Quantum Max Cut on a bipartite graph with 13 vertices and 16 edges

On 13 qubits, hᵢⱼ = (1 − SWAPᵢⱼ)/2 projects on a singlet. Bound the top eigenvalue λ of Σ hᵢⱼ over the 16 edges 1–2, 1–4, 2–3, 2–5, 3–4, 4–5, 4–13, 5–6, 6–7, 7–8, 8–9, 8–13, 9–10, 10–11, 11–12, 12–13.

Bounds are rounded outwards (lower ones down, upper ones up). Percentages come from the printed bounds, and the share of λ that the matching achieves is rounded down.

Any state's score bounds λ from below. A maximum cut, {1,3,5,7,9,11,13} | {2,4,6,8,10,12}, takes every edge, and scores 16/2 as a product state. Singlets on the matching 2–3, 4–13, 5–6, 7–8, 9–10, 11–12 leave 1/4 on the other edges, and score 6 + 10/4 = 8.5.

From above, a star of d edges has Σh ≤ (d+1)/2, so the positive parts of 2⟨h⟩ − 1 form a fractional matching. Its dual, yᵢ + yⱼ ≥ 1 with y = 1 on {2,4,6,8,10,12} (0 elsewhere), gives λ ≤ (16 + 6)/2 = 11.

Squares of Hermitian operators are nonnegative, and expand by h² = h and {hᵢⱼ, hᵢₖ} = (hᵢⱼ + hᵢₖ − hⱼₖ)/2.
  (2 − (h₁,₂ + h₂,₃ + h₂,₅))² = 4 − 2(h₁,₂ + h₂,₃ + h₂,₅) − 0.5(h₁,₃ + h₁,₅ + h₃,₅), weight 15
  (5 − 2(h₁,₄ + h₃,₄ + h₄,₅ + h₄,₁₃))² = 25 − 10(h₁,₄ + h₃,₄ + h₄,₅ + h₄,₁₃) − 2(h₁,₃ + h₁,₅ + h₁,₁₃ + h₃,₅ + h₃,₁₃ + h₅,₁₃), weight 3
  (3 − 2(h₅,₆ + h₆,₇))² = 9 − 6(h₅,₆ + h₆,₇) − 2h₅,₇, weight 5
  (2 − (h₇,₈ + h₈,₉ + h₈,₁₃))² = 4 − 2(h₇,₈ + h₈,₉ + h₈,₁₃) − 0.5(h₇,₉ + h₇,₁₃ + h₉,₁₃), weight 15
  (3 − 2(h₉,₁₀ + h₁₀,₁₁))² = 9 − 6(h₉,₁₀ + h₁₀,₁₁) − 2h₉,₁₁, weight 5
  (3 − 2(h₁₁,₁₂ + h₁₂,₁₃))² = 9 − 6(h₁₁,₁₂ + h₁₂,₁₃) − 2h₁₁,₁₃, weight 5
The weighted sum is ≥ 0, with constant 15×4 + 3×25 + 5×9 + 15×4 + 5×9 + 5×9 = 330. Dropping non-edges, each coefficient of −h should reach 30:
  1–2, 2–3: 15×2 = 30
  1–4, 3–4: 3×10 = 30
  2–5: 15×2 = 30
  4–5: 3×10 = 30
  4–13: 3×10 = 30
  5–6: 5×6 = 30
  6–7: 5×6 = 30
  7–8: 15×2 = 30
  8–9: 15×2 = 30
  8–13: 15×2 = 30
  9–10: 5×6 = 30
  10–11: 5×6 = 30
  11–12: 5×6 = 30
  12–13: 5×6 = 30
So λ ≤ 330/30 = 11.

Diagonalization certifies 10.4798 ≤ λ ≤ 10.4799. Measured from the lower end, the stars are 5.0% off and these squares 5.0%. At level k of a hierarchy, a semidefinite program finds the best sum of squares of degree-k polynomials in Paulis or swaps:
  Pauli level 1 (67 moments): λ ≤ 16.0001, 53% off
  swap level 1 (1662 moments, 1 s): λ ≤ 10.6139, 1.3% off
  Pauli level 2 (1662 moments, 2 s): λ ≤ 10.5238, 0.42% off

Uncertified ⟨h⟩ at swap level 1 (in brackets, the top eigenstate), for one edge of each symmetry class: 0.69 (0.69) on 1–2, 0.65 (0.66) on 1–4, 0.59 (0.59) on 2–5, 0.59 (0.59) on 4–5, 0.53 (0.50) on 4–13, 0.68 (0.65) on 5–6, 0.75 (0.75) on 6–7, 0.65 (0.60) on 7–8, 0.65 (0.64) on 8–9, 0.63 (0.63) on 8–13, 0.76 (0.75) on 9–10, 0.68 (0.68) on 10–11, 0.73 (0.73) on 11–12, 0.70 (0.68) on 12–13.

By the printed squares alone, the matching achieves 8.5/11 ≥ 77.2% of λ.